A nuclear rotor with two frozen quasiparticles at spin 7: bounds from sums of squares

A rigid core with rotational constants a_k = 1, 2, 6 carries a fixed angular momentum j = (9/2, 0, 9/2). Its energy is Σ a_k (S_k − j_k)², less the constant 141.75. On the 15 states of S = 7, with [S_x, S_y] = iS_z,
H = S_x² + 2 S_y² + 6 S_z² − 9 S_x − 54 S_z.
Bound the lowest eigenvalue E.

Bounds are rounded outwards (lower ones down, upper ones up). Gaps and percentages come from the printed numbers, unless stated otherwise.

A coherent state along the unit vector n has ⟨S_x²⟩ = 45.5 n_x² + 3.5, so ⟨H⟩ = 45.5 n_x² + 91 n_y² + 273 n_z² − 63 n_x − 378 n_z + 31.5. At n = (√0.51, 0, 0.7), E ≤ −121.115. At the unrounded minimum the curvatures of ⟨H⟩/S are 25.541 and 46.017, so harmonic fluctuations would lower its −121.1200 by (√46.017 − √25.541)²/4, to −121.8680 (uncertified). With m the projection on the unrounded best n, the states m = 6 and 5 lie 35.8 and 72.8 above m = 7, and |⟨7|H|5⟩| ≈ 7.51. Mixing m ≥ 5 gives E ≤ −121.9355, m ≥ 3 gives E ≤ −122.0154 and m ≥ −1 gives E ≤ −122.0194.

Berezin–Lieb. H is an integral over coherent-state projectors, which resolve the identity, of a function found by S_x → 8 n_x and S_x² → 8·8.5 n_x² − 4. So E is at least that function's minimum on the sphere. The function is 68 n_x² + 136 n_y² + 408 n_z² − 72 n_x − 432 n_z − 36. Adding −24.48 (n² − 1) and completing squares, E ≥ −36 + 24.48 − 36²/43.52 − 216²/383.52 ≥ −162.952.

Real squares. Adding −0.23 times the Casimir S_x² + S_y² + S_z² = 56 gives H − 12.88 = 0.77 S_x² + 1.77 S_y² + 5.77 S_z² − 9 S_x − 54 S_z. Completing each square, E ≥ 12.88 − 4.5²/0.77 − 27²/5.77 ≥ −139.762. Equality would need the sharp values S_x ≈ 5.84, S_y = 0 and S_z ≈ 4.68, against ΔS_y ΔS_z ≥ |⟨S_x⟩|/2 ≈ 2.92.

Complex squares are positive too, and bring in the commutators:
A = 0.606 S_x + 0.292 iS_y − 3.067, A†A = 0.367236 S_x² + 0.085264 S_y² − 3.717204 S_x − 0.176952 S_z + 9.406489,
B = 5.606 S_z − 2.866 iS_y − 26.854, B†B = 8.213956 S_y² + 31.427236 S_z² − 16.066796 S_x − 301.087048 S_z + 721.137316.
With −0.394 times the Casimir,
H − 22.064 = 0.606 S_x² + 1.606 S_y² + 5.606 S_z² − 9 S_x − 54 S_z = A†A/0.606 + B†B/5.606 + r S_y² − 3.067²/0.606 − 26.854²/5.606,
where r = 1.606 − 0.292²/0.606 − 2.866²/5.606 ≈ 9.2×10⁻⁵ > 0. So E ≥ 22.064 − 3.067²/0.606 − 26.854²/5.606 ≥ −122.095.

Diagonalization gives E ≤ −122.019449, which is about 0.899 below the best coherent state's −121.1200. Gaps are shares of that 0.899. The ground state's unrounded moments give ⟨A†A/0.606⟩ ≈ 0.059, ⟨B†B/5.606⟩ ≈ 0.016 and ⟨r S_y²⟩ ≈ 0.00044. The harmonic estimate is too high by 17%. The best sums of squares of polynomials of degree d in the spin give these bounds, beside the (uncertified) moments of their dual solutions. Each row has its own certificate, which isn't printed, so d = 1 can beat the rounded squares above.
d | operators | E ≥ | gap | ⟨S_x²⟩ | ⟨S_y²⟩ | ⟨S_z²⟩ | ⟨S_x⟩ | ⟨S_z⟩ | time
1 | 4 | −122.094483 | 8.3% | 26.80 | 4.95 | 24.24 | 5.06 | 4.79 | 20 ms
2 | 9 | −122.019519 | 0.0078% | 26.88 | 4.82 | 24.31 | 5.06 | 4.79 | 60 ms
exact | – | −122.019450 | – | 26.88 | 4.82 | 24.31 | 5.06 | 4.79 | –

For other spins, with the linear terms multiplied by S/7, the energy, that scale and each method's gap are below. The row S = 7 uses the figures above, and the others unrounded ones.
S | E ≤ | scale | Berezin–Lieb | real squares | d = 1 | d = 2
7/2 | −25.866 | 0.341 | 6471% | 2527% | 21% | ≤0.01%
7 | −122.019 | 0.899 | 4553% | 1974% | 8.3% | 0.0078%
14 | −525.964 | 1.99 | 3945% | 1808% | 4.0% | ≤0.01%
28 | −2180.388 | 4.17 | 3691% | 1741% | 1.9% | ≤0.01%